Bounds on the spread of a 6σ hole in HCCNa

HCCNa is linear, in the order H–C–C′–Na along z. It has C–H = 1.08 Å, C–C′ = 1.23 Å and C′–Na = 2.21 Å. Ĥ is the Coulomb Hamiltonian of 10 electrons (14 more are frozen) in 9 orbitals: 6σ² 7σ² 8σ² 2π⁴ of Hartree–Fock (RHF) in cc-pVDZ, and the span of their 4 most occupied MP2 natural virtuals. Its rounded integrals define a finite-basis problem, not the continuum one. Energies are in eV, with totals counted from E(RHF) = −238.098 Eh. The Fock levels are 6σ −24.79 (48% on C), 7σ −17.25 (56% on C), 8σ −10.31 (78% on C′), 2π −8.11 (53% on C), 3π 10.99 (53% on C′), 9σ 14.48 and 10σ 23.16 (50% on C). Percentages are uncertified weights of orbitals on atoms and, below, of vectors in excitations i → a of the RHF determinant (only the largest are listed).

ψ is the lowest of 1436 ¹A₁ states (in C₂v). An electron is suddenly removed from 6σ. Bound the probability F(t) that the ion is left less than t above ψ, from k Lanczos steps on the normalized hole state. Their diagonal and off-diagonal elements a_k and b_k are fixed by its first 2k energy moments (ψ comes from an untimed, verified diagonalization). Bounds are rounded outwards. Widths are taken from the printed bounds; other table entries, intermediate steps and diagnostics use unrounded values.

The 6σ spin orbital has occupation 0.9934, and its hole spreads over 2308 ²A₁ states with mean a₁ = 25.173, against Koopmans' 24.79. The variance, b₁² = 5.656², is 36% 6σ 8σ → 9σ, 17% 7σ 2π → 3π and 15% 6σ 7σ → 10σ. By Cantelli, F(17) ≤ 5.656²/(5.656² + 8.173²) ≈ 0.324 and F(41) ≥ 15.827²/(5.656² + 15.827²) ≈ 0.886.

With a₂ = 39.721 and b₂ = 14.065, the orthonormal polynomials at t = 29 are p₁ = 3.827/5.656 = 0.6766 and p₂ = (−10.721×0.6766 − 5.656)/14.065 = −0.9179. So a line at 29 can hold at most 1/(1 + 0.6766² + 0.9179²) ≈ 0.435. It does so when the Lanczos matrix is extended to 3×3 with the diagonal element 29 − 14.065×0.6766/(−0.9179) ≈ 39.4, which gives the rounded weights 0.5457 at 21.1, 0.4347 at 29 and 0.0196 at 54.2. By the Chebyshev–Markov–Stieltjes inequalities, its weight below t, without and with that line, encloses the true one: F(29) is in [0.545, 0.981]. No gap is needed.

The chain goes on with (a, b) = (45.3, 22.5), (62.1, 26.2), …, and 32 steps take 290 ms. The table bounds F(t), and its last row the most that any cell of a fine partition of the energy axis can hold:
t | k = 1 | k = 2 | k = 4 | k = 8 | k = 16 | k = 32
17 | [0, 0.324] | [0, 0.147] | [0, 0.100] | [0, 0.081] | [0.001, 0.053] | [0.001, 0.029]
21 | [0, 0.648] | [0, 0.532] | [0, 0.510] | [0.007, 0.432] | [0.043, 0.299] | [0.052, 0.063]
23 | [0, 0.872] | [0, 0.870] | [0.020, 0.796] | [0.047, 0.726] | [0.133, 0.590] | [0.401, 0.426]
25 | [0, 1] | [0.079, 0.959] | [0.157, 0.930] | [0.208, 0.902] | [0.346, 0.778] | [0.410, 0.582]
27 | [0.094, 1] | [0.341, 0.973] | [0.384, 0.964] | [0.462, 0.950] | [0.538, 0.936] | [0.722, 0.904]
29 | [0.313, 1] | [0.545, 0.981] | [0.586, 0.973] | [0.676, 0.959] | [0.810, 0.944] | [0.868, 0.928]
33 | [0.656, 1] | [0.744, 0.993] | [0.804, 0.982] | [0.860, 0.969] | [0.912, 0.953] | [0.930, 0.945]
41 | [0.886, 1] | [0.886, 1] | [0.924, 0.996] | [0.935, 0.991] | [0.944, 0.983] | [0.951, 0.975]
any one line | ≤ 1 | ≤ 0.94 | ≤ 0.82 | ≤ 0.73 | ≤ 0.48 | ≤ 0.41

Diagonalization (uncertified) finds the main lines 0.051 at 17.05 (71% 8σ 2π → 3π), 0.35 at 21.64 (45% 7σ 2π → 3π), 0.052 at 24.31 (39% 8σ 2π² → 3π²) and 0.36 at 25.97 (34% 6σ hole). The widest interval left, at t = 27, is 1.03 eV from the line at 25.97. At k = 16, the moments prove that no state of the ion holds half of the 6σ hole, so the orbital picture fails for it.

For each hole, the same bounds on F at a window's two ends bound the weight in it:
hole | occupation | a₁ | b₁ | k | heaviest Ritz line | window | weight in it
6σ | 0.993 | 25.17 | 5.66 | 32 | 0.363 at 26.27 | 24 to 28 | [0.379, 0.509]
7σ | 0.996 | 17.44 | 6.08 | 32 | 0.774 at 15.36 | 13 to 17 | [0.774, 0.792]
8σ | 0.987 | 10.70 | 6.32 | 32 | 0.902 at 8.92 | 7 to 11 | [0.902, 0.903]
2π | 0.971 | 9.08 | 4.21 | 32 | 0.960 at 8.27 | 6 to 10 | [0.960, 0.961]